The order of the low levels of HeH₃³⁺ (R × 3R/2 rectangle, R = 1.5 bohr)

Two electrons move in the continuum around fixed nuclei: He, H(1), H(2) and H(3) go round a rectangle, whose side He–H(1) is R and whose side H(1)–H(2) is 3R/2, where R = 1.5. In atomic units Ĥ = h₁ + h₂ + 1/r₁₂, with h = −∇²/2 − 2/r_He − 1/r_H(1) − 1/r_H(2) − 1/r_H(3). Energies omit the nuclear repulsion, 1/1.5 + 2/1.5 + 1/2.25 + 2/2.25 + 1/2.704 + 2/2.704 ≈ 4.443. The point group is Cs, with He at (1.08, 0, 0), H(1) at (0.25, 1.25, 0), H(2) at (−1.62, 0, 0) and H(3) at (−0.79, −1.25, 0). Levels are numbered 1¹A′, 2¹A′, … in each sector. How much of their order can be proved?

Bounds are rounded outwards (lower ones down, upper ones up). Gaps come from the printed numbers.

The states of h below −0.612 are counted by the eigenvalues above 1 of its Birman–Schwinger kernel. Expanding that in 2024 Sturmians, with a bound on the rest, shows that eigenvalue number 29 is at most 0.973, so there are only 28: 19×a′ + 9×a″. Gaussian orbitals |i⟩ approximate those, and 3×a″ + 8×a′ more allow for correlation. Bounds on their residuals prove h ≥ Σ eᵢ|i⟩⟨i| − 0.612(1 − P), where P projects on all 39. These are the main ones used below, with their radius about the centre of charge, their mean inverse distance from each kind of centre (which shows where they sit) and their e:

orbital | √⟨r²⟩ | ⟨1/r_He⟩ | ⟨1/r_H(1)⟩ | ⟨1/r_H(2)⟩ | ⟨1/r_H(3)⟩ | e
1a′ | 1.28 | 1.91 | 0.75 | 0.40 | 0.47 | −3.536
2a′ | 1.64 | 0.62 | 0.52 | 0.95 | 0.92 | −2.505
3a′ | 1.73 | 0.68 | 1.10 | 0.46 | 0.58 | −2.177
1a″ | 1.97 | 0.61 | 0.54 | 0.43 | 0.46 | −1.748
4a′ | 2.1 | 0.54 | 0.51 | 0.90 | 0.67 | −1.661
5a′ | 2.5 | 0.60 | 0.53 | 0.41 | 0.49 | −1.513
6a′ | 2.6 | 0.55 | 0.43 | 0.40 | 0.49 | −1.393

Without repulsion a configuration has its bare energy, the sum of its e. A state with an electron outside P is only known to lie above −3.536 − 0.612 = −4.148, a ceiling on every bound from these orbitals. Bazley's projection restores part of the repulsion: by Cauchy–Schwarz, 1/r₁₂ is at least the operator that is (Q r₁₂ Q)⁻¹ on a set Q of configurations and 0 elsewhere, so that replacement lowers every level. Here Q holds all 1521 products, and the true Ĥ in the same space gives upper bounds (30 s). Each gap is relative to the level's distance below the one-electron ion at −3.535.

level | leading configuration (uncertified) | its bare energy | lower | upper | gap
1¹A′ | (1a′)² 87% | −3.536 − 3.536 = −7.072 | −6.098 | −6.040 | 2.3%
1³A′ | 1a′ 2a′ 98% | −3.536 − 2.505 = −6.041 | −5.587 | −5.579 | 0.39%
2¹A′ | 1a′ 2a′ 81% | −3.536 − 2.505 = −6.041 | −5.480 | −5.447 | 1.7%
2³A′ | 1a′ 3a′ 96% | −3.536 − 2.177 = −5.713 | −5.181 | −5.171 | 0.61%
3¹A′ | 1a′ 3a′ 81% | −3.536 − 2.177 = −5.713 | −5.075 | −5.048 | 1.8%
1³A″ | 1a′ 1a″ 94% | −3.536 − 1.748 = −5.284 | −4.789 | −4.779 | 0.80%
3³A′ | 1a′ 4a′ 95% | −3.536 − 1.661 = −5.197 | −4.772 | −4.759 | 1.1%
1¹A″ | 1a′ 1a″ 87% | −3.536 − 1.748 = −5.284 | −4.743 | −4.726 | 1.4%
4¹A′ | 1a′ 4a′ 76% | −3.536 − 1.661 = −5.197 | −4.717 | −4.683 | 3.0%
4³A′ | 1a′ 5a′ 88% | −3.536 − 1.513 = −5.049 | −4.584 | −4.572 | 1.2%
5¹A′ | 1a′ 5a′ 72% | −3.536 − 1.513 = −5.049 | −4.536 | −4.514 | 2.2%
5³A′ | 1a′ 6a′ 91% | −3.536 − 1.393 = −4.929 | −4.506 | −4.494 | 1.3%

The same calculation puts every other level at −4.473 or above, so exactly 6·1 + 6·3 = 24 states lie lower, counting each level's spin and spatial degeneracy. The proved order is 1¹A′ < 1³A′ < 2¹A′ < 2³A′ < 3¹A′ < 1³A″ < 3³A′ < 1¹A″ < 4¹A′ < 4³A′ < 5¹A′ < 5³A′. Repulsion puts 3³A′ below 1¹A″, although 1a′ 4a′ starts 0.087 above 1a′ 1a″.

Separate Temple–Lehmann bounds with correlated Gaussians narrow 1¹A′ to [−6.046057, −6.045838], 1³A′ to [−5.580559, −5.580139], 2¹A′ to [−5.45209, −5.45129], 3¹A′ to [−5.0538, −5.0517] and 1³A″ to [−4.78336, −4.78103].

Where one configuration makes up at least half of both a triplet and a singlet of the same symmetry, the best of these enclosures test Hund's rule. The means are those of the pure configuration in each spin:

configuration | levels | ⟨r₁₂⟩ | ⟨1/r₁₂⟩ | singlet − triplet | lower level
1a′ 2a′ | 1³A′, 2¹A′ | 2.36, 2.15 | 0.478, 0.629 | [0.128049, 0.129269] | triplet
1a′ 3a′ | 2³A′, 3¹A′ | 2.04, 1.78 | 0.565, 0.740 | [0.1172, 0.1293] | triplet
1a′ 1a″ | 1³A″, 1¹A″ | 2.16, 1.98 | 0.542, 0.651 | [0.03803, 0.05736] | triplet
1a′ 4a′ | 3³A′, 4¹A′ | 2.61, 2.56 | 0.449, 0.525 | [0.042, 0.089] | triplet
1a′ 5a′ | 4³A′, 5¹A′ | 2.36, 2.24 | 0.514, 0.622 | [0.036, 0.070] | triplet